Lehmann's and Ritz's bounds from two functions for a hindered plane rotor

(a) A plane rotor has H = −d²/dθ² + V with V = −(1/5) cos θ + (1/10) cos 2θ, on 2π-periodic functions and in units of its rotational constant. E₀ < E₁ < … are its levels among states even in θ. Enclose E₀ and E₁ with 2 × 2 matrices.
(b) As in (a), with V = −(1/5) cos θ + (1/2) cos 2θ.

Bounds, including those on roots, are rounded outwards (lower ones down, upper ones up). Percentage gaps come from the rounded numbers as printed.

(a) With c = cos θ ∈ [−1, 1], V = c²/5 − c/5 − 1/10.

Without V, level n is n². Since
  V + 1/6 = c²/5 − c/5 + 1/15 = (1/5)(c − 1/2)² + 1/60 ≥ 0
min–max gives E₂ ≥ 4 − 1/6 = 23/6.

Put K = H − 23/6, and take χ₁ = 1 and χ₂ = c. Then Kχ₁ = c²/5 − c/5 − 59/15 and Kχ₂ = c³/5 − c²/5 − 44c/15. Averaging over the normalized measure, ⟨cⁿ⁺²⟩/⟨cⁿ⟩ = (n + 1)/(n + 2) and odd moments vanish, so ⟨c²⟩ = 1/2, ⟨c⁴⟩ = 3/8 and ⟨c⁶⟩ = 5/16. Then
  A₁₁ = (χ₁, Kχ₁) = ⟨c²/5 − c/5 − 59/15⟩ = 1/10 − 59/15 = −23/6
  A₁₂ = (χ₁, Kχ₂) = ⟨c³/5 − c²/5 − 44c/15⟩ = −1/10
  A₂₂ = (χ₂, Kχ₂) = ⟨c⁴/5 − c³/5 − 44c²/15⟩ = 3/40 − 22/15 = −167/120
  B₁₁ = (Kχ₁, Kχ₁) = ⟨c⁴/25 − 2c³/25 − 23c²/15 + 118c/75 + 3481/225⟩ = 3/200 − 23/30 + 3481/225 = 5299/360
  B₁₂ = (Kχ₁, Kχ₂) = ⟨c⁵/25 − 2c⁴/25 − 4c³/3 + 103c²/75 + 2596c/225⟩ = −3/100 + 103/150 = 197/300
  B₂₂ = (Kχ₂, Kχ₂) = ⟨c⁶/25 − 2c⁵/25 − 17c⁴/15 + 88c³/75 + 1936c²/225⟩ = 1/80 − 17/40 + 968/225 = 14003/3600
and the overlaps are S = [[1, 0], [0, 1/2]]. A is negative definite, with determinant 19169/3600.

Write E = 23/6 − s. Ritz's det(A + sS) = 0 is 1800s² − 11910s + 19169 = 0, with roots of at least 3.85204 and 2.76461. Lehmann's det(B + sA) = 0 is 34504200s² − 228509610s + 368215237 = 0, with roots of at most 3.85291 and 2.76976. The latter is Ritz's method for 1/K on the vectors Kχ, and gives lower bounds on E₀ and E₁, since K has no third negative level.

So −0.01958 ≤ E₀ ≤ −0.01870 and 1.06357 ≤ E₁ ≤ 1.06873, gaps of 0.081% and 0.48% of the numerical spacing. The uncertified numerical values are −0.019531 and 1.064449.

(b) With c = cos θ ∈ [−1, 1], V = c² − c/5 − 1/2.

Without V, level n is n². Since
  V + 41/80 = c² − c/5 + 1/80 = (c − 1/10)² + 1/400 ≥ 0
min–max gives E₂ ≥ 4 − 41/80 = 279/80 > 17/5.

Put K = H − 17/5, and take χ₁ = 1 and χ₂ = c. Then Kχ₁ = c² − c/5 − 39/10 and Kχ₂ = c³ − c²/5 − 29c/10. Averaging over the normalized measure, ⟨cⁿ⁺²⟩/⟨cⁿ⟩ = (n + 1)/(n + 2) and odd moments vanish, so ⟨c²⟩ = 1/2, ⟨c⁴⟩ = 3/8 and ⟨c⁶⟩ = 5/16. Then
  A₁₁ = (χ₁, Kχ₁) = ⟨c² − c/5 − 39/10⟩ = 1/2 − 39/10 = −17/5
  A₁₂ = (χ₁, Kχ₂) = ⟨c³ − c²/5 − 29c/10⟩ = −1/10
  A₂₂ = (χ₂, Kχ₂) = ⟨c⁴ − c³/5 − 29c²/10⟩ = 3/8 − 29/20 = −43/40
  B₁₁ = (Kχ₁, Kχ₁) = ⟨c⁴ − 2c³/5 − 194c²/25 + 39c/25 + 1521/100⟩ = 3/8 − 97/25 + 1521/100 = 2341/200
  B₁₂ = (Kχ₁, Kχ₂) = ⟨c⁵ − 2c⁴/5 − 169c³/25 + 34c²/25 + 1131c/100⟩ = −3/20 + 17/25 = 53/100
  B₂₂ = (Kχ₂, Kχ₂) = ⟨c⁶ − 2c⁵/5 − 144c⁴/25 + 29c³/25 + 841c²/100⟩ = 5/16 − 54/25 + 841/200 = 943/400
and the overlaps are S = [[1, 0], [0, 1/2]]. A is negative definite, with determinant 729/200.

Write E = 17/5 − s. Ritz's det(A + sS) = 0 is 100s² − 555s + 729 = 0, with roots of at least 3.415 and 2.134. Lehmann's det(B + sA) = 0 is 291600s² − 1639390s + 2185091 = 0, with roots of at most 3.451 and 2.172.

So −0.051 ≤ E₀ ≤ −0.015 and 1.228 ≤ E₁ ≤ 1.266, gaps of 2.8% and 2.9% of the numerical spacing. The uncertified numerical values are −0.0447 and 1.2513.